Four protons and four neutrons in the 0g9/2 shell with a delta force: bounds on the lowest I = 5, T = 0 level

Four protons and four neutrons occupy one j = 9/2 orbit, a finite basis of 20 states, as in the simplest model of ⁸⁸Ru on a ⁸⁰Zr core. In MeV,
H = −2 n₀ − 1.55 n₁ − 0.48 n₂ − 0.67 n₃ − 0.25 n₄ − 0.55 n₅ − 0.15 n₆ − 0.6 n₇ − 0.08 n₈ − 1.09 n₉,
where n_J counts the pairs of angular momentum J = 0, …, 9 (isospin 1 for even J, 0 for odd). The pair energies are those of an attractive contact force whose spin-triplet strength is 1.5 times its singlet strength, scaled and rounded. Bound E, the lowest of the 54 levels with total spin I = 5 and isospin T = 0.

Bounds are rounded outwards (lower ones down, upper ones up), and the certificate's collected terms down. Gaps and percentages come from the printed numbers.

⟨H⟩ depends only on the mean n_J ≥ 0, so minimizing it under any conditions that every state obeys bounds E from below. There are 8·7/2 = 28 pairs, so E ≥ 28·(−2) = −56. Written as a sum over pairs, T² fixes Y = n₀ + n₂ + n₄ + n₆ + n₈ at T(T + 1)/2 + 3·8·6/8 = 18. Likewise I² fixes X = 2 n₁ + 6 n₂ + 12 n₃ + 20 n₄ + 30 n₅ + 42 n₆ + 56 n₇ + 72 n₈ + 90 n₉ at I(I + 1) + 8·6·j(j + 1) = 30 + 1188 = 1218. These sum rules give −38.42, at n₀ = 163/12, n₈ = 53/12 and n₉ = 10.

The square of the rank-k multipole operator (k = 2, …, 9) can't be negative. Recoupled into pairs, it is G_k = 8 + 2 Σ R_k(J) n_J ≥ 0, with R_k(J) = −10(−1)^J{9/2 9/2 J; 9/2 9/2 k} (a 6j symbol). The isovector one (k ≥ 1) is G′_k = 24 + 2 (Σ_(J even) − 3 Σ_(J odd)) R_k(J) n_J ≥ 0. The SO(5) quasi-spin Casimir gives n₀ = [(8 − v)(18 − v)/4 + t(t + 1)]/10 at seniority v and reduced isospin t. State counting allows (v, t) = (4, 2), (4, 0), (6, 1) and (8, 0), with n₀ = 2, 7/5, 4/5 and 0, so n₀ ≤ 2.

Of these 18 inequalities the minimum violates ten. Each step imposes the violated one that raises the bound most. Only the closest runners-up are named, and bounds come from the unrounded minima.
1. Imposing n₀ ≤ 2 gives E ≥ −21.24, at n₀ = 2, n₂ = 139/11, n₈ = 37/11 and n₉ = 10. In its place, G₅ (which was −20) would give −27.08, G₇ (which was −19) would give −29.06 and G₉ (which was −19) would give −29.56.
2. G′₁ = 24 − (198 n₀ − 570 n₁ + 174 n₂ − 450 n₃ + 118 n₄ − 234 n₅ + 30 n₆ + 78 n₇ − 90 n₈ + 486 n₉)/99 is −48.2 there. Imposing G′₁ ≥ 0 gives E ≥ −20.99, at n₀ = 2, n₁ ≈ 3.39, n₂ = 357/44, n₈ = 347/44 and n₉ ≈ 6.61. In its place, G₉ (which was −9.8) would give −21.01, G₃ (which was −2.2) would give −21.04 and G′₃ (which was −9.7) would give −21.12.
3. G′₉ = 24 − (92378 n₀ + 226746 n₁ + 50388 n₂ + 81396 n₃ + 11628 n₄ + 11628 n₅ + 969 n₆ + 513 n₇ + 19 n₈ + 3 n₉)/46189 is −5.5 there. Imposing G′₉ ≥ 0 gives E ≥ −19.69, at n₀ = 2, n₁ ≈ 3.3920, n₂ ≈ 2.8453, n₆ ≈ 11.5904, n₈ ≈ 1.5643 and n₉ ≈ 6.6080. In its place, G₃ (which was −11) would give −20.02.
4. G′₂ = 24 + (66 n₀ − 174 n₁ + 43 n₂ − 69 n₃ + n₄ + 57 n₅ − 32 n₆ + 96 n₇ − 12 n₈ − 108 n₉)/33 is −19.6 there. Imposing G′₂ ≥ 0 gives E ≥ −19.55, at n₀ = 2, n₁ ≈ 2.64, n₂ ≈ 5.38, n₄ ≈ 3.46, n₅ ≈ 1.10, n₈ ≈ 7.15 and n₉ ≈ 6.26. In its place, G₅ (which was −0.033) would give −19.69.
5. G₃ = 8 − (6006 n₀ + 4550 n₁ + 2093 n₂ − 555 n₃ − 2429 n₄ − 2709 n₅ − 1120 n₆ + 1568 n₇ + 2940 n₈ − 1764 n₉)/3003 is −3.3 there. Imposing G₃ ≥ 0 gives E ≥ −19.06, at n₀ = 2, n₁ ≈ 2.46, n₂ ≈ 3.96, n₄ ≈ 5.27, n₅ ≈ 1.36, n₈ ≈ 6.77 and n₉ ≈ 6.18.
Now all 18 hold, and G′₉ is no longer tight. For a certificate, subtract the conditions with rounded multipliers, collect terms, and give all 28 pairs the lowest coefficient:
H ≥ H − 1.339 (2 − n₀) − 0.05867 G′₁ − 0.09358 G′₂ − 0.1477 G₃ − 0.748 (Y − 18) − 0.006684 (X − 1218)
≥ 14.0915 − 1.1835 n₀ − 1.1840 n₁ − 1.1840 n₂ − 0.8486 n₃ − 1.1841 n₄ − 1.1841 n₅ − 1.1253 n₆ − 1.1232 n₇ − 1.1840 n₈ − 1.1841 n₉
≥ 14.0915 − 28·1.1841 ≥ −19.07. The unrounded certificate, which isn't printed, proves the stronger −19.06.
Leaving out one group at a time, the linear program falls to −20.38 without the G′_k, to −20.30 without seniority and to −19.55 without the odd-rank G_k, and can spare the even-rank G_k.

Trial states in this sector bound E from above. One of greatest G₂, with n_J ≈ 1.05, 0.99, 3.57, 1.49, 4.24, 1.57, 3.35, 1.41, 5.79, 4.54, gives E ≤ −15.02. The best I = 5, T = 0 vector in 1,992 determinants (0.2 s), with n_J ≈ 1.79, 0.99, 2.77, 1.08, 3.60, 1.50, 4.92, 2.09, 4.93, 4.34, gives E ≤ −15.99. The best vector's excess of 3.08 MeV over −19.07 comes from the certificate's terms (multiplier times value in the unrounded state), led by 0.09358·11.7 for G′₂ (36%), 0.1477·3.93 for G₃ (19%), 0.3355·1.08 for n₃ (12%), 0.05867·5.45 for G′₁ (10%) and 0.0588·4.92 for n₆ (9%).

For O of the form a†a†a† (T1) or a†a†a (T2), the three-body terms of O†O + OO† ≥ 0 cancel, which leaves 49 matrix conditions on the n_J, of size ≤ 10. Step 5 violates 29, above all T2 at rank 7/2 and isospin 1/2. That one implies −28 n₀ − 2 n₁ + 23 n₂ + 90 n₃ + n₄ + 17 n₅ + 12 n₆ + 74 n₇ − 5 n₈ − 32 n₉ ≥ 0, where step 5 has −173, and this cut alone gives −18.72. With all 49, a minimum (uncertified) has n_J ≈ 2.00, 1.81, 3.30, 0.71, 3.71, 1.09, 3.20, 1.42, 5.80, 4.98.
conditions | E ≥ | gap | time
sum rules | −38.42 | 589% | <1 ms
linear program | −19.06 | 81% | 3 ms
+ T1 | −18.81 | 74% | 40 ms
+ T2 | −17.61 | 43% | 90 ms
Gaps to the upper bound are shares of the 3.81 MeV of binding below −12.18, the mean energy of all T = 0 states. So −17.61 ≤ E ≤ −15.99 MeV, with the lower bound from the T2 row, whose own certificate isn't printed.

Adding ⟨H⟩ ≤ −15.99 and extremizing each n_J encloses its mean in the true lowest state.
J | linear program | + T1, T2
0 | 0.00 to 2.00 | 0.82 to 2.00
1 | 0.00 to 3.82 | 0.33 to 2.62
2 | 0.00 to 8.25 | 0.68 to 5.46
3 | 0.00 to 5.26 | 0.00 to 3.07
4 | 0.00 to 11.41 | 0.54 to 8.27
5 | 0.00 to 4.22 | 0.30 to 2.82
6 | 0.00 to 14.65 | 0.56 to 11.20
7 | 0.00 to 5.80 | 0.59 to 4.38
8 | 0.00 to 9.68 | 1.96 to 7.42
9 | 2.05 to 6.32 | 2.89 to 5.19
An average state of this isospin has n₀ = 0.4, so the lowest one has at least 2.0 times as many J = 0 pairs.